Two-electron density-matrix bounds for peroxynitrous acid (HOONO) with its H–O1–O2–N dihedral at 120°, (8e, 7o)

The model geometry is planar Cs, with these bond lengths in Å: O1–O2 1.42; N–O2 1.36; N–O3 1.17; O1–H 0.97. Angles: N–O2–O1 112°, O3–N–O2 116°, H–O1–O2 98°. Dihedrals: O3–N–O2–O1 0°, N–O2–O1–H 180°. From there the two halves turn rigidly about O1–O2, until the dihedral H–O1–O2–N is 120°. H is the Coulomb Hamiltonian of 8 electrons in the 7 natural orbitals of a singlet CASSCF/def2-SVP solution, with 12 inner orbitals kept full. This finite model is defined by its integrals in double precision, and its lower bounds say nothing about the continuum.

Orbitals (main atomic weights):
1: O2 2p
2: σ(N–O3); O3 2p 54%, N 2p 39%
3: σ(O1–O2); O2 2p 48%, O1 2p 48%
4: π(N–O3); O3 2p 61%, N 2p 36%
5: π*(N–O3); N 2p 55%, O3 2p 38%
6: σ*(O1–O2); O1 2p 45%, O2 2p 40%
7: σ*(N–O3); N 2p 33%, O3 2p 30%, N 2s 17%

The determinant Φ with occupations |2222000⟩ lies at −279.1607 hartree. E is H's lowest singlet eigenvalue, in millihartree (mEh) from there, and −E will be called the correlation energy. How closely does each positivity condition bound E, and what does it forbid?

Energy bounds are rounded outwards (lower ones down, upper ones up). The gaps and percentages that follow come from the printed numbers, and are rounded down where marked ≥.

⟨H⟩ is linear in the one- and two-electron density matrices (the moments), so its minimum under conditions that every state obeys is a lower bound, here certified in interval arithmetic. The minimizing moments are called the optimum. With annihilators a, occupations n = a†a and their total N, ⟨B†B⟩ ≥ 0 for any linear combination B of monomials aa (D), a†a† (Q) or a†a (G). For aaa (T1) or a†aa (T2), the three-electron terms cancel in ⟨B†B + BB†⟩ ≥ 0. The moments are spin-invariant, and obey the sum rules ⟨X(N − 8)⟩ = ⟨XS_z⟩ = 0 for X = 1 or a†a. So the 8 electrons form 10 singlet and 18 triplet pairs, and the 6 holes 6 and 9. The 665 distinct moments fill blocks of these sizes.
operators | size
D, Q, spin 0 | 28
D, Q, spin 1 | 21
G, spin 0 | 49
G, spin 1 | 49
T1, spin 1/2 | 112
T1, spin 3/2 | 35
T2, spin 1/2 | 343
T2, spin 3/2 | 147

H couples Φ by V = 199 mEh to a function with occupations |2220200⟩ that lies Δ = 885 above it, so those two alone reach about Δ/2 − √(V² + Δ²/4) = −43. Full CI (490 singlet functions) gives a state Ψ with the leading weights |2222000⟩ 0.921, |2220200⟩ 0.029, |2202020⟩ 0.028, |2121101⟩ 0.012, |2022002⟩ 0.0044, |1212110⟩ 0.0015 and occupations 1.997, 1.977, 1.939, 1.925, 0.078, 0.062, 0.023. Ψ proves E ≤ −133.815 and is numerically exact, so a lower bound's gap to that is its own slack. Among cheaper upper bounds, CISD (91 functions) gives −126.9, CISDT (255 functions) gives −127.4 and CISDTQ (420 functions) gives −133.711.

In the ladder, Pauli caps each spin orbital at one electron. An eigenvalue is the least value of a condition's mean square over B with coefficients of norm 1, and the last column has those below −10⁻⁵ of the next two conditions, at each optimum.
conditions | E ≥ | gap | gap over −E | seconds | eigenvalues
D | −6099 | 5965.185 | 4458% | 0.4 | Q −3.0, G −12
D+Pauli | −4945 | 4811.185 | 3595% | 0.4 | Q −1.0, G −6.0
DQ | −543 | 409.185 | 306% | 0.4 | G −1.2, T1 −0.34
DG | −147.01 | 13.195 | 9.9% | 0.6 | Q −0.041, T1 −0.035
DQG | −139.75 | 5.935 | 4.4% | 0.8 | T1 −0.0047, T2 −0.0061
DQG+T1 | −135.98 | 2.165 | 1.6% | 1.5 | T2 −0.0021
DQG+T2 | −134.065 | 0.250 | 0.19% | 10 | T1 −0.00002
DQG+T1+T2 | −134.062 | 0.247 | 0.18% | 11 | –

D alone lets orbital 2 [σ(N–O3)] hold 3.84 electrons, and Pauli closes 19% of the D gap.

The D+Pauli optimum violates Q, for example on orbital 1 [O2 2p]. For B = a†₁↑a†₁↓, B†B = (1−n₁↑)(1−n₁↓) = 1 − n₁↑ − n₁↓ + n₁↑n₁↓ has the mean 0.001 in Ψ, but −0.919 in that optimum. In all, Q closes 91% of the D+Pauli gap. Imposing this inequality alone gives E ≥ −4441, or 11% of the gain from Q.

The DQ optimum violates G, for example on orbitals 5 [π*(N–O3)] and 6 [σ*(O1–O2)]. For B = a†₅↑a₆↓, B†B = (1−n₅↑)n₆↓ = n₆↓ − n₅↑n₆↓ has the mean 0.029 in Ψ, but −0.154 in that optimum. In all, G closes 99% of the DQ gap. Imposing this inequality alone gains next to nothing. All of G on these 2 orbitals gives E ≥ −538, or 1.2% of the gain from G.

The DG optimum violates Q, for example on orbitals 1 [O2 2p] and 5 [π*(N–O3)]. Take B₁ = a†₅↑a†₅↓ and B₂ = a†₁↑a†₁↓.
rounded mean of | Ψ | DG
B₁†B₁ = (1−n₅↑)(1−n₅↓) = 1 − n₅↑ − n₅↓ + n₅↑n₅↓ | 0.954 | 0.946
B₂†B₂ = (1−n₁↑)(1−n₁↓) = 1 − n₁↑ − n₁↓ + n₁↑n₁↓ | 0.001 | −0.003
B₁†B₂ = a₅↓a₅↑a†₁↑a†₁↓ = a†₁↑a†₁↓a₅↓a₅↑ | −0.022 | −0.088
The last column's −0.003 for B₂ is already impossible, and the cross term makes it worse. For B = B₁ + 7B₂, ⟨B†B⟩ = 0.946 − 49×0.003 − 14×0.088 = −0.433, against 0.695 in Ψ. In all, Q closes 55% of the DG gap. Imposing this 2×2 block alone gives E ≥ −146.00, or 14% of the gain from Q. All of Q on these 2 orbitals gives E ≥ −145.40, or 22% of that gain.

The DQG optimum violates T1, for example on orbitals 1 [O2 2p], 4 [π(N–O3)] and 5 [π*(N–O3)]. Take B₁ = a₄↑a₁↓a₁↑ and B₂ = a₅↓a₅↑a₄↑ (braces are anticommutators).
rounded mean of | Ψ | DQG
{B₁†, B₁} = n₁↑n₁↓n₄↑ + (1−n₁↑)(1−n₁↓)(1−n₄↑) = 1 − n₁↑ − n₁↓ − n₄↑ + n₁↑n₁↓ + n₁↑n₄↑ + n₁↓n₄↑ | 0.9599 | 0.9552
{B₂†, B₂} = n₄↑n₅↑n₅↓ + (1−n₄↑)(1−n₅↑)(1−n₅↓) | 0.0010 | 0.0007
{B₁†, B₂} = [n₄↑ + (1−n₄↑)]a†₁↑a†₁↓a₅↓a₅↑ = a†₁↑a†₁↓a₅↓a₅↑ | −0.0221 | −0.0446
In the last column the cross term's size exceeds the Cauchy–Schwarz limit √(0.9552×0.0007) = 0.0259. For B = B₁ + 15B₂, ⟨B†B + BB†⟩ = 0.9552 + 225×0.0007 − 30×0.0446 = −0.2253, against 0.5219 in Ψ. In all, T1 closes 64% of the DQG gap. Imposing this 2×2 block alone gives E ≥ −139.66, or 2.4% of the gain from T1. All of T1 on these 3 orbitals gives E ≥ −139.61, or 3.7% of that gain.

The DQG optimum violates T2, for example on orbitals 2 [σ(N–O3)], 6 [σ*(O1–O2)] and 7 [σ*(N–O3)]. Take B₁ = a†₆↓a₆↑a₂↑ and B₂ = a†₇↓a₇↑a₂↑.
rounded mean of | Ψ | DQG
{B₁†, B₁} = n₂↑n₆↑(1−n₆↓) + (1−n₂↑)(1−n₆↑)n₆↓ = n₆↓ + n₂↑n₆↑ − n₂↑n₆↓ − n₆↑n₆↓ | 0.0011 | 0.0003
{B₂†, B₂} = n₂↑n₇↑(1−n₇↓) + (1−n₂↑)(1−n₇↑)n₇↓ | 0.0009 | −0.0002
{B₁†, B₂} = [n₂↑ + (1−n₂↑)]a†₆↑a†₇↓a₇↑a₆↓ = a†₆↑a†₇↓a₇↑a₆↓ | 0.0000 | 0.0017
The last column's −0.0002 for B₂ is already impossible, and the cross term makes it worse. For B = B₁ − B₂, ⟨B†B + BB†⟩ = 0.0003 − 0.0002 − 2×0.0017 = −0.0033, against 0.0020 in Ψ. In all, T2 closes 96% of the DQG gap. Imposing this 2×2 block alone gives E ≥ −139.72, or 0.5% of the gain from T2. All of T2 on these 3 orbitals gives E ≥ −139.71, or 0.7% of that gain.

The DQG+T1 optimum violates T2, for example on orbitals 1 [O2 2p], 3 [σ(O1–O2)] and 5 [π*(N–O3)]. Take B₁ = a†₃↓a₅↑a₃↑ and B₂ = a†₁↓a₅↑a₁↑.
rounded mean of | Ψ | DQG+T1
{B₁†, B₁} = n₃↑(1−n₃↓)n₅↑ + (1−n₃↑)n₃↓(1−n₅↑) = n₃↓ − n₃↑n₃↓ + n₃↑n₅↑ − n₃↓n₅↑ | 0.00144 | 0.00189
{B₂†, B₂} = n₁↑(1−n₁↓)n₅↑ + (1−n₁↑)n₁↓(1−n₅↑) | 0.00014 | 0.00004
{B₁†, B₂} = [n₅↑ + (1−n₅↑)]a†₁↓a†₃↑a₃↓a₁↑ = a†₁↓a†₃↑a₃↓a₁↑ | −0.00030 | −0.00058
In the last column the cross term's size exceeds the Cauchy–Schwarz limit √(0.00189×0.00004) = 0.00027. For B = B₁ + 3B₂, ⟨B†B + BB†⟩ = 0.00189 + 9×0.00004 − 6×0.00058 = −0.00123, against 0.00090 in Ψ. In all, T2 closes 89% of the DQG+T1 gap. Imposing this 2×2 block alone gains next to nothing. All of T2 on these 3 orbitals gains next to nothing.

The optima's moments, here and above, are uncertified. In this selection, n with no arrow counts both spins, and S is an orbital's spin.
rounded mean of | Ψ | DQG+T1+T2 | DQG+T1 | DQG | DQ
n₁ | 1.997 | 1.996 | 1.995 | 1.989 | 1.527
n₂ | 1.977 | 1.976 | 1.975 | 1.974 | 1.648
n₃ | 1.939 | 1.939 | 1.938 | 1.937 | 1.424
n₄ | 1.925 | 1.925 | 1.923 | 1.920 | 1.551
n₅ | 0.078 | 0.078 | 0.079 | 0.087 | 0.830
n₆ | 0.062 | 0.062 | 0.064 | 0.067 | 0.664
n₇ | 0.023 | 0.024 | 0.025 | 0.025 | 0.355
a†₅↑a†₅↓a₄↓a₄↑ | −0.171 | −0.171 | −0.172 | −0.175 | −0.146
a†₆↑a†₆↓a₃↓a₃↑ | −0.168 | −0.168 | −0.169 | −0.170 | −0.087
a†₇↑a†₇↓a₂↓a₂↑ | −0.070 | −0.071 | −0.071 | −0.075 | −0.145
S₄·S₅ | −0.008 | −0.008 | −0.008 | −0.007 | 0.039
S₂·S₇ | −0.008 | −0.008 | −0.009 | −0.009 | −0.001

So −134.062 ≤ E ≤ −133.815. CISD provably holds at least 126.9/139.75 ≥ 90.8% of the correlation energy by DQG, and 126.9/134.062 ≥ 94.6% by DQG+T1+T2.